The ground-state spin of Fe₁₁ as a ring of 11 with second-neighbour bonds

All 11 sites are Fe³⁺ (s = 5/2). H = Σ J Sᵢ·Sⱼ over 22 bonds (model values, cm⁻¹):
J = 50 on 1–2, 1–11, 2–3, 3–4, 4–5, 5–6, 6–7, 7–8, 8–9, 9–10, 10–11
J = 10 on 1–3, 1–10, 2–4, 2–11, 3–5, 4–6, 5–7, 6–8, 7–9, 8–10, 9–11
Without diagonalizing, which total spin from 1/2 to 55/2 has the least energy E(S)? M is the total Sᶻ.

Bounds are rounded outwards (lower ones down, upper ones up). Differences and the percentage come from the printed bounds.

Lieb–Mattis fails on the loop 1–2–3–1, with its 3 antiferromagnetic bonds. A best collinear state turns 2, 4, 6, 8, 10 down and frustrates 10 bonds, for an energy −4125 + 2×875 = −2375 and |M| = 5/2. A matrix-product state certifies E(1/2) ≤ −3343.3. Any sector with a lower bound above that is out.

Split H − 195M into solvable pieces and their symmetry images, whose minima add up to a lower bound. S(A) sums the spins on the sites A, and a ⊗ b → c gives the sizes of two spins and of their sum. M′ is a piece's own M:
  30 S₁·S₂ − 60M′ is least at 5/2 ⊗ 5/2 → 1: 30×(−7.75) − 60×1 = −292.5; likewise S₁·S₁₁, S₂·S₃, S₃·S₄, S₄·S₅, S₅·S₆, S₆·S₇, S₇·S₈, S₈·S₉, S₉·S₁₀ and S₁₀·S₁₁
  5 S(1,2,3)² − 25M′ is least at spin 3/2: 5×3.75 − 25×(3/2) = −18.75 [11 images]
Bonds in several pieces get their full J: 30 + 2×10 = 50 on 1–2 (and bonds equivalent by symmetry). The pieces' fields total 2×60 + 3×25 = 195 on every site. Subtract the squares' s(s+1) terms, 1443.75. The sum is −11×292.5 − 11×18.75 − 1443.75 = −4867.5, so at M = S, E(S) ≥ −4867.5 + 195S. That reaches −3343.3 at S ≈ 7.82, and excludes S ≥ 17/2.

A moment bound minimizes ⟨H⟩ requiring only ⟨O†O⟩ ≥ 0 for spin polynomials O of a given degree (at degree 3, scalars and vectors on connected sites), and that S² acts as S(S+1) in the moments used. Optimality adds two facts about a sector's lowest state: ⟨[H, Sᵢ·Sⱼ×Sₖ]⟩ = 0, and ⟨[O, [H, O]]⟩ ≥ 0 for O = Σ c Sᵢ·Sⱼ. Certified bounds on E(S) (costs are for S = 1/2), with a dash where one wasn't run:
S | multiplets | degree 1 (5 moments, <0.1 s) ≥ | degree 2 (95, 0.1 s) ≥ | + optimality (95, 0.4 s) ≥ | + degree 3 (650, 2 s) ≥ | trial ≤
1/2 | 727,650 | −3801.1 | −3366.5 | −3363.9 | −3351.1 | −3343.3
3/2 | 1,394,855 | −3774.0 | −3340.1 | −3336.8 | −3322.3 | −3303.8
5/2 | 1,949,156 | −3728.7 | −3294.6 | – | – | –
7/2 | 2,352,680 | −3665.4 | −3229.1 | – | – | –
9/2 | 2,586,220 | −3583.9 | −3143.5 | – | – | –
11/2 | 2,650,165 | −3484.3 | −3036.9 | – | – | –
13/2 | 2,562,406 | −3366.7 | −2909.2 | – | – | –
15/2 | 2,353,890 | −3230.9 | – | – | – | –
The spins not listed are already excluded.

Degree 1 removes S = 15/2; degree 2 removes S = 3/2 to 13/2. E(1/2) is enclosed to 7.8 cm⁻¹ (0.23% of 3343.3). So the ground state has S = 1/2, and not the collinear 5/2. The lowest level of another spin lies between −3322.3 + 3343.3 = 21 and −3303.8 + 3351.1 = 47.3 cm⁻¹ higher.

Uncertified, symmetrized ⟨Sᵢ·Sⱼ⟩ at S = 1/2 in the last relaxation (trial state in brackets), for one bond of each symmetry class: −6.99 (−6.97) on 1–2, 4.49 (4.48) on 1–3.